Diffusion coefficient of an exclusion process with longer or concerted jumps

Each site of an infinite chain is empty (0) or holds a particle (1). Strings of adjacent sites change at these rates:
0101 ⇌ 0011: 2 both ways
1100 ⇌ 1010: 2 both ways
1101 ⇌ 1011: 1 both ways
1010 ⇌ 0101: 1 both ways
In equilibrium the sites are independent, and 0, 1 have probabilities 1/2, 1/2. Particles are conserved, so there is no gap: if nothing else is conserved, hydrodynamics predicts that a wave of small wave number k relaxes at the rate Dk². Bound the Green–Kubo coefficient D.

Bounds are rounded outwards (lower ones down, upper ones up). Percentages come from the printed bounds, and the one after “at least” is rounded down.

The density is 1/2, and the particle number's variance per site is χ = 1/4. By the Varadhan–Spohn formula, Dχ is the infimum of ΣPc(d + δG)². The sum is over the forward moves, of probability P, rate c and particle displacement d, and δG is the change in any weighted count G of local patterns. G = 0 gives Dχ ≤ (1/16)(2) + (1/16)(2) + (1/16) + (1/16)(4) = 9/16, so D ≤ 9/4.

Upper bounds. Let N count a pattern, with * for any site. Scaling one count optimally removes b²/A, where b = ΣPc·d·δG and A = ΣPc·δG². For G = N(1*11) − N(11*1), the flux Pc splits by (d, δG) as (1, −1): 9/64, (1, 0): 33/256, (1, 1): 5/128, (1, 2): 1/256, (2, 0): 9/256, (2, 1): 3/128, (2, 2): 1/256. The distinct gains from a pattern of up to 4 sites that contains no 0, alone or less its mirror image:
G | b | A | D ≤
N(1*11) | −1/64 | 5/32 | 2.244
N(1*11) − N(11*1) | −1/32 | 15/64 | 2.234

Lower bounds. Take other reversible rates a, of either sign, on the same moves, such that forward minus backward rates in a window equal h(window less its last site) − h(window less its first). Then ΣPa·δG = 0 for every G, and Cauchy–Schwarz gives Dχ ≥ (ΣPad)²/Σ(Pa²/c).
With each rule padded to 4 sites, take a = 3 for 0101→0011, 3 for 1100→1010, 2 for 1101→1011, 4 for 1010→0101. Then h = 3[*11] + [1*1] + 3[11*] − 4[111], where brackets test a pattern. So Dχ ≥ (1)²/(29/16), and D ≥ 64/29.
With each rule padded to 6 sites, take a = 8 for 001010→000110, 7 for 001011→000111, 8 for 101010→100110, 7 for 101011→100111, 8 for 011000→010100, 8 for 011001→010101, 7 for 111000→110100, 7 for 111001→110101, 6 for 011010→010110, 5 for 011011→010111, 5 for 111010→110110, 4 for 111011→110111, 9 for 010100→001010, 9 for 010101→001011, 9 for 110100→101010, 9 for 110101→101011. Then h = 8[**11*] − [**111] + [*1*1*] + [*1*11] + 8[*11**] − 10[*111*] + [11*1*] − [111**]. So Dχ ≥ (19/8)²/(163/16), and D ≥ 361/163.

Optimizing over all patterns, or all such rates, within a window:
sites | independent choices of a | D ≥ | D ≤ | seconds
2 | – | – | 2.250 | <0.01
3 | – | – | 2.250 | <0.01
4 | 2 | 2.208 | 2.2334 | <0.01
5 | – | – | 2.2329 | 0.01
6 | 4 | 2.215 | 2.2318 | 0.1
7 | – | – | 2.2316 | 0.3
8 | 10 | 2.2294 | 2.23145 | 1
10 | 34 | 2.23054 | – | 1

So 2.23054 ≤ D ≤ 2.23145, a width of 0.041% of the upper bound. The uncorrelated estimate G = 0 is too high by at least 0.83%. With the same rates at other densities (a on 8 sites, G on 7):
density | bound from G = 0 | D ≥ | D ≤
1/10 | 0.7300 | 0.7276 | 0.7277
1/4 | 1.563 | 1.551 | 1.553
3/4 | 2.063 | 2.050 | 2.052
9/10 | 1.530 | 1.527 | 1.528